The transverse-field Ising model on a polyhedron of 4 triangles and 8 quadrilaterals, at Γ = 1

With Pauli matrices on 12 sites, H = C − Γ Σ Xᵢ and C = Σ J ZᵢZⱼ over 22 bonds:
J = 2 on 3–4, 5–6, 7–11, 8–12
J = 1 on 3–11, 4–12, 5–8, 6–7
J = −1 on 1–2, 1–4, 1–5, 2–3, 2–6, 3–6, 4–5, 7–8, 7–9, 8–9, 9–10, 10–11, 10–12, 11–12
Bound the lowest energy E₀.

Bounds are rounded outwards (lower ones down, upper ones up), and the values g(b) are rounded down before they are summed. Errors come from the printed bounds.

C is least, −18, in 4 configurations, such as {1,4,5,7,8,9} down, which frustrates 1–2, 3–11, 5–8, 9–10. So −18 − 12×1 = −30 ≤ E₀ ≤ −18. Give each site half of its bonds' energy, of size at most ½Σ|J|. Xᵢ anticommutes with that, so E₀ ≥ −4×√(1² + 1.5²) − 8×√(1² + 2.5²) ≥ −28.752. That ignores frustration. Sharing out only 0.45C, and bounding the rest by C's minimum, E₀ ≥ −0.55×18 − 4×√(1² + 0.675²) − 8×√(1² + 1.125²) ≥ −26.768.

No off-diagonal element is positive, so E₀ ≥ min Hψ/ψ over configurations, for any ψ > 0 (Barta). Take ψ = r^(C/2) with r = 0.693. If flipping site i raises C by 2bᵢ, then Hψ/ψ = Σ g(bᵢ) with g(b) = −b/2 − 0.693ᵇ, which is at least −2.66 at b = 5, −1.833 at 3, −1.193 at 1, −0.944 at −1, −1.505 at −3, −3.757 at −5. The worst configuration at each value of C:
C | configurations | down spins of the worst | Hψ/ψ
−18 | 4 | {1,4,5,7,8,9} | 4g(5) + 4g(3) + 4g(1) ≥ −22.744
−16 | 16 | {1,4,5,7,8} | 3g(5) + 5g(3) + 3g(1) + g(−1) ≥ −21.668
−14 | 32 | {4,5,7,8} | 2g(5) + 6g(3) + 2g(1) + 2g(−1) ≥ −20.592
−12 | 72 | {1,4,5,7,9} | 3g(5) + 3g(3) + 4g(1) + g(−1) + g(−3) ≥ −20.7
−10 | 154 | {2,4,5,7,8,9} | 2g(5) + 4g(3) + 4g(1) + 2g(−3) ≥ −20.434
−8 | 232 | {2,3,6,7,9} | 2g(5) + 3g(3) + 4g(1) + 2g(−1) + g(−5) ≥ −21.236
−6 | 312 | {1,2,5,7,8,9} | g(5) + 4g(3) + 4g(1) + g(−1) + g(−3) + g(−5) ≥ −20.97
−4 | 424 | {3,5,6,7,8} | g(5) + 3g(3) + 4g(1) + 2g(−1) + g(−3) + g(−5) ≥ −20.081
−2 | 482 | {1,4,7,9} | 4g(3) + 4g(1) + 2g(−1) + 2g(−5) ≥ −21.506
0 | 512 | {5…9} | 4g(3) + 4g(1) + 2g(−3) + 2g(−5) ≥ −22.628
2 | 576 | {1,5…9} | 4g(3) + 2g(1) + 2g(−1) + 2g(−3) + 2g(−5) ≥ −22.13
4 | 504 | {1,5,6,7,8} | 3g(3) + 2g(1) + 3g(−1) + 2g(−3) + 2g(−5) ≥ −21.241
6 | 302 | {1,2,5,6,7,9} | g(3) + 4g(1) + 3g(−1) + 2g(−3) + 2g(−5) ≥ −19.961
8 | 200 | {5,6,7,8,10} | 6g(1) + 4g(−3) + 2g(−5) ≥ −20.692
10 | 168 | {1,5,6,7,8,10} | 4g(1) + 2g(−1) + 4g(−3) + 2g(−5) ≥ −20.194
12 | 88 | {1,3,4,7,11} | 2g(1) + 5g(−1) + 2g(−3) + 3g(−5) ≥ −21.387
14 | 18 | {1,3,4,7,9,11} | 8g(−1) + 4g(−5) ≥ −22.58
So Barta's bound is E₀ ≥ −22.744.

The eigenvector certifies −20.85192 ≤ E₀ ≤ −20.85191. It has mean X ≈ 0.46, and weight ≈ 0.41 on the 4 minima of C. Optimized Barta and Rayleigh bounds, with sizes counted after symmetry, and errors from that upper end relative to the 2.85191 that it gains below −18:
  log ψ ∝ C (1 parameter): −22.731 (66%) and −20.318 (19%)
  a weight per bond (5 parameters): −21.684 (29%) and −20.640 (7.4%)
  + ZᵢZⱼ at distance 2 (9 parameters): −21.226 (13%) and −20.804 (1.7%)
  + all ZᵢZⱼ (12 parameters): −21.156 (11%) and −20.805 (1.6%)
  + any function of each bᵢ (16 parameters): −20.963 (3.9%) and −20.833 (0.66%)
Minimizing ⟨H⟩ subject only to ⟨O†O⟩ ≥ 0 needs no enumeration. It gives −21.869 (36%; 38 moments) with O spanned by 1 and single Paulis, −21.753 (32%; 96 moments) with bond ZZ too and −20.896 (1.5%; 681 moments, 0.6 s) with all bond strings.

The two simple lower bounds at other fields, each retuned, with wC shared out among the sites and the rest bounded by C's minimum:
Γ | w | anticommutation ≥ | r | Barta ≥ | E₀ ≤
0.25 | 0.1 | −20.20 | 0.512 | −18.69 | −18.18
3 | 1 | −44.66 | 0.8515 | −41.00 | −39.01
10 | 1 | −122.91 | 0.951 | −121.56 | −120.86